Closed-walk bounds for the Γ-matrix Kitaev model on a bond-depleted hyperkagome lattice, K = (1, 1)

Spins 3/2, each with five anticommuting Hermitian matrices Γ that square to 1, sit on an infinite hyperkagome lattice with 1/4 of its bonds removed. Its 3D cell has six sites (A1 to A3, B1 to B3), and B2(−1,0,0) is B2 shifted by (−1,0,0) cells. Each cell's nine bonds form two symmetry classes:
class 1, K₁ = 1: A1–B1, A1–B2(−1,0,0), A2–B1(0,−1,0), A2–B3, A3–B2, A3–B3(1,1,1) (making chains)
class 2, K₂ = 1: A1–A2, A1–A3, A2–A3 (making triangles)
A site uses a different Γ for each of its bonds in H = Σ K ΓᵢΓⱼ. Bound the ground-state energy per site, e, without assuming a flux sector.

Bounds are rounded outwards (lower ones down, upper ones up). Gaps come from the printed bounds.

Kitaev's mapping turns H into free Majorana fermions with conserved bond signs uᵢⱼ = −uⱼᵢ = ±1. For the best signs, e = −⟨|ε|⟩/2, averaged over the eigenvalues ε of Mᵢⱼ = iKuᵢⱼ. Row sums show |ε| ≤ 4. The moments μₙ = ⟨εⁿ⟩ count closed walks, and odd loops cancel against their reverses. Let w₁, w₂, w₃, w₄, w₅, w₆ be the mean product of iu around these loops, from −1 (π flux) to 1:
w₁: A1–A2–A3–B2–A1(1,0,0)–B1(1,0,0)–A2(1,1,0)–A1(1,1,0)–B2(0,1,0)–A3(0,1,0)–A2(0,1,0)–B1, six dodecagons a cell
w₂: A1–A3–B2–A1(1,0,0)–B1(1,0,0)–A2(1,1,0)–A1(1,1,0)–B2(0,1,0)–A3(0,1,0)–A1(0,1,0)–A2(0,1,0)–B1, three dodecagons a cell
w₃: A1–A2–A3–B2–A1(1,0,0)–B1(1,0,0)–A2(1,1,0)–A3(1,1,0)–A1(1,1,0)–B2(0,1,0)–A3(0,1,0)–A1(0,1,0)–A2(0,1,0)–B1, three 14-site loops a cell
w₄: A1–A3–B3(1,1,1)–A2(1,1,1)–B1(1,0,1)–A1(1,0,1)–B2(0,0,1)–A3(0,0,1)–A1(0,0,1)–B1(0,0,1)–A2(0,1,1)–B3(0,1,1)–A3(−1,0,0)–B2(−1,0,0), three 14-site loops a cell
w₅: A1–A3–B3(1,1,1)–A2(1,1,1)–A1(1,1,1)–B2(0,1,1)–A3(0,1,1)–A1(0,1,1)–B1(0,1,1)–A2(0,2,1)–B3(0,2,1)–A3(−1,1,0)–B2(−1,1,0)–A1(0,1,0)–A2(0,1,0)–B1, three 16-site loops a cell
w₆: A1–A2–A3–B3(1,1,1)–A2(1,1,1)–B1(1,0,1)–A1(1,0,1)–B2(0,0,1)–A3(0,0,1)–A2(0,0,1)–A1(0,0,1)–B1(0,0,1)–A2(0,1,1)–B3(0,1,1)–A3(−1,0,0)–B2(−1,0,0), three 16-site loops a cell
With ΣK² = 4 at A1 and 2 at B1,
  μ₂ = 3
  μ₄ = 17
  μ₆ = 113
  μ₈ = 801
  μ₁₀ = 5873
  μ₁₂ = 44007 + 24w₁ + 12w₂
  μ₁₄ = 335037 + 756w₁ + 378w₂ + 14w₃ + 14w₄
  μ₁₆ = 2582897 + 14528w₁ + 7264w₂ + 496w₃ + 480w₄ + 16w₅ + 16w₆

Cauchy–Schwarz gives e ≥ −√μ₂/2 ≥ −0.8661. An even polynomial that touches t = |ε| from above at 1 and 5/2 uses more:
  1475 + 2211t² − 272t⁴ + 16t⁶ − 3430t = (t − 1)²(2t − 5)²(59 + 28t + 4t²) ≥ 0.
Averaging gives 3430⟨|ε|⟩ ≤ 5292 for any flux. So e ≥ −27/35 > −0.7715.

For a trial sector, take u = 1 along each bond as listed, but −1 on A1–A3 and A2(0,1,0)–A3(0,1,0), repeated by (1,2,1), (1,0,0) and (0,0,1). Then w₁ = −1, w₂ = −1, w₃ = 1, w₄ = 1, w₅ = −1 and w₆ = 1, and this sector has μ₄ = 17 and μ₆ = 113. Hölder's inequality gives e ≤ −√(μ₂³/μ₄)/2 ≤ −0.6301, and polynomials under |ε| of degree 8, 12, 16, 20 and 32 give −0.6970, −0.7171, −0.7267, −0.7298 and −0.7350. An uncertified band sum is −0.7383.

Any even polynomial above |ε| on [0, 4] bounds e from below once every loop is given its worst flux. A linear program picks one of each degree, and Sturm's theorem checks it. The last two columns describe the uncertified optimum, and like the gap they use the loop relations.
degree | loop types | e ≥ | with loop relations | relative gap to −0.7350 | touches at t | w₁, w₂, w₃, w₄
2 | 0 | −0.8661 | −0.8661 | 18% | 1.7 | –
4 | 0 | −0.8277 | −0.8277 | 13% | 1.5, 4.0 | –
6 | 0 | −0.7702 | −0.7702 | 4.8% | 1.0, 2.6 | –
8 | 0 | −0.7660 | −0.7660 | 4.2% | 0.9, 2.6, 4.0 | –
10 | 0 | −0.7539 | −0.7539 | 2.6% | 0.7, 1.9, 2.8 | –
12 | 2 | −0.7525 | −0.7525 | 2.4% | 0.7, 1.9, 2.7, 4.0 | −1, −1
14 | 4 | −0.7473 | −0.7473 | 1.7% | 0.5, 1.5, 2.3, 2.8 | −1, −1, 1, 1
16 | 6 | −0.7468 | −0.7468 | 1.6% | 0.5, 1.4, 2.3, 2.8, 4.0 | −1, −1, 1, 1
18 | 22 | −0.7454 | −0.7448 | 1.3% | 0.4, 1.3, 2.0, 2.5, 2.8 | −0.83, −0.83, 1, 1
20 | 63 | −0.7451 | −0.7443 | 1.3% | 0.4, 1.2, 1.9, 2.5, 2.8 | −0.85, −0.83, 0.98, 0.98
Two loops of type 1 merge into one of type 6, whose sign is their product. That relation requires −2w₁ − w₆ ≤ 1. Without the relations, the optimum at degree 18 has w₁ = −1 and w₆ = −1, which makes the left side 3.

The best lower bound is the table's entry for degree 20 with loop relations, from a separate polynomial that isn't printed. So −0.7443 ≤ e ≤ −0.7350. The 0.0093 between the bounds is too wide for this energy argument to fix the sign of w₁, w₂ or w₃. Only w₁, w₂ and w₃ were tested in this way.